Tangent bounds for a 3D quantum dot with 15 electrons (12 up, 3 down) at coupling 1/4

In the 3D continuum and in oscillator units, 15 electrons (12 up, 3 down) have H = Σ (pᵢ² + rᵢ²)/2 + Σ 1/(4rᵢⱼ), with 105 pairs. Bound the lowest energy E.

Final and intermediate bounds are rounded outwards (lower ones down, upper ones up), with their coefficients rounded in the safe direction. Gaps come from the printed bounds.

1. No repulsion. The shells hold 1, 3, 6, 2 up and 1, 2 down, with 23 quanta in all, so E ≥ 23 + 45/2 = 45.5.

2. One tangent. 1/r is convex in r², so 1/r ≥ 3/(2d) − r²/(2d³) for any d > 0, which leaves a solvable oscillator. The sum of rᵢⱼ² is the particle number times the sum of squared distances from the centre of mass, so only the relative modes soften, to a frequency Ω. Here Ω² = 1 − 3.75/d³ and the constant is 39.375/d. Filling shells, the relative modes give at least 44Ω. At and near the optimized d:
d = 2.4: Ω = √(1 − 3.75/2.4³) ≥ 0.8536 and E ≥ 3/2 + 44·0.8536 + 39.375/2.4 ≥ 55.464
d = 2.65: Ω = √(1 − 3.75/2.65³) ≥ 0.8935 and E ≥ 3/2 + 44·0.8935 + 39.375/2.65 ≥ 55.672
d = 3.3: Ω = √(1 − 3.75/3.3³) ≥ 0.9463 and E ≥ 3/2 + 44·0.9463 + 39.375/3.3 ≥ 55.069

3. A tangent for each kind of pair. Take d = 2.5 for the 36 ↑↓ pairs, 2.75 for the 66 ↑↑ pairs and 2.4 for the three ↓↓ pairs.
The ↑ and ↓ clouds oscillate against each other at √(1 − 3.75/2.5³) ≥ 0.8717.
Within ↑ there are at least 75/2 quanta with zero-point motion, at √(1 − 3/2.75³ − 0.75/2.5³) ≥ 0.8987.
Within ↓ there are at least 5 quanta with zero-point motion, at √(1 − 0.75/2.4³ − 3/2.5³) ≥ 0.8681.
E ≥ 3/2 + (3/2)·0.8717 + (75/2)·0.8987 + 5·0.8681 + 13.5/2.5 + 24.75/2.75 + 1.125/2.4 ≥ 55.718.

4. Onsager's smearing. Smear each electron over a ball of radius 0.41R, which can only lower the repulsion, and add an opposite ball of charge 15 and radius R at their centre of mass. The field's energy is positive, a ball's own is 0.6Q²/radius, and the big one's potential at a distance s is at least 15(3R² − s²)/(2R³). So Σ 1/rᵢⱼ ≥ C/R − Σ rᵢⱼ²/(2R³), with C = 1.5·15² − 0.3·15²·0.41² − 0.6·15² − 0.6·15/0.41 ≥ 169.2, where step 2 had 157.5.
R = 2.6: Ω = √(1 − 3.75/2.6³) ≥ 0.8869 and E ≥ 3/2 + 44·0.8869 + 42.3/2.6 ≥ 56.792

5. A determinant. Fill the unit oscillator's orbitals, labelled by Cartesian quanta: (0,0,0) (1,0,0) (0,1,0) (0,0,1) (2,0,0) (1,1,0) (1,0,1) (0,2,0) (0,1,1) (0,0,2) (1,1,1) (1,0,2) for spin up; (0,0,0) (1,0,0) (0,1,0) for spin down. The pair distribution follows from the form factors ⟨a|e^(ik·r)|b⟩, quoted without e^(−x/2), where x = k²/2. Each mode contributes the Laguerre polynomial Lₙ(y) on the diagonal, and the squared modulus (m!/n!)y^(n−m)[Lₘ^(n−m)(y)]² between m < n quanta, with y half the square of that component of k.
Averaged over directions, the square of the diagonal form factors' sum is 225 − 230x + 1303x²/15 − 529x³/35 + 409x⁴/315 − 188x⁵/3465 + 67x⁶/60060.
Exchange removes the sum of all squared moduli, 12 + 5.8x² − 20x³/21 + 19x⁴/70 − x⁵/693 + 67x⁶/60060 (spin up) and 3 + 8x²/15 (spin down).
Halving the rest, Σ⟨e^(ik·rᵢⱼ)⟩ = (105 − 115x + 604x²/15 − 1487x³/210 + 647x⁴/1260 − 61x⁵/2310)e^(−x). By Fourier transformation, xʲe^(−x) adds to ⟨rˢ⟩ the Gaussian's value times (−s/2)(1 − s/2)…(j − 1 − s/2).
In Σ⟨1/rᵢⱼ⟩ the powers of x count as 1, 1/2, 3/4, 15/8, … times √(2/π), which gives (105 − 115/2 + 30.2 − 1487/112 + 647/192 − 549/704)·√(2/π) ≤ 53.469.
No particle can lose a quantum, so the centre of mass is in its ground state, and the relative motion has the oscillator energy 23 + 21 = 44, half of it kinetic.

6. The upper bound. Stretching only the relative coordinates by t gives ⟨H⟩ ≤ 3/2 + 22/t² + 22t² + 13.368/t. At t = 1.07, E ≤ 58.397.

Result: 56.792 ≤ E ≤ 58.397. Relative to the trial energy's rise above step 1, 12.897, the gaps are 21.1% (one tangent), 20.8% (tangents by spin) and 12.4% (Onsager). The trial state's pairs have an rms distance of 1.07·√(15·44/105) ≈ 2.68 and a mean 1/r of 0.476, where step 2's tangent at d = 2.65 credits them with 0.373.

The smearing and the same determinant at other couplings, with gaps relative to the upper bound's rise above 91/2:
Coupling 0.05: 47.8163 ≤ 3/2 + 44·√(1 − 0.75/2.45³) + 8.46/2.45 ≤ E ≤ 3/2 + 22(1.015² + 1/1.015²) + 2.67345/1.015 ≤ 48.1535, a gap of 12.7%
Coupling 0.15: 52.360 ≤ 3/2 + 44·√(1 − 2.25/2.5³) + 25.38/2.5 ≤ E ≤ 3/2 + 22(1.045² + 1/1.045²) + 8.02035/1.045 ≤ 53.346, a gap of 12.6%
Coupling 0.375: 62.196 ≤ 3/2 + 44·√(1 − 5.625/2.65³) + 63.45/2.65 ≤ E ≤ 3/2 + 22(1.11² + 1/1.11²) + 20.050875/1.11 ≤ 64.526, a gap of 12.2%
Coupling 0.625: 72.572 ≤ 3/2 + 44·√(1 − 9.375/2.8³) + 105.75/2.8 ≤ E ≤ 3/2 + 22(1.17² + 1/1.17²) + 33.418125/1.17 ≤ 76.250, a gap of 12.0%
Coupling 1.25: 96.51 ≤ 3/2 + 44·√(1 − 18.75/3.1³) + 211.5/3.1 ≤ E ≤ 3/2 + 22(1.32² + 1/1.32²) + 66.83625/1.32 ≤ 103.10, a gap of 11.4%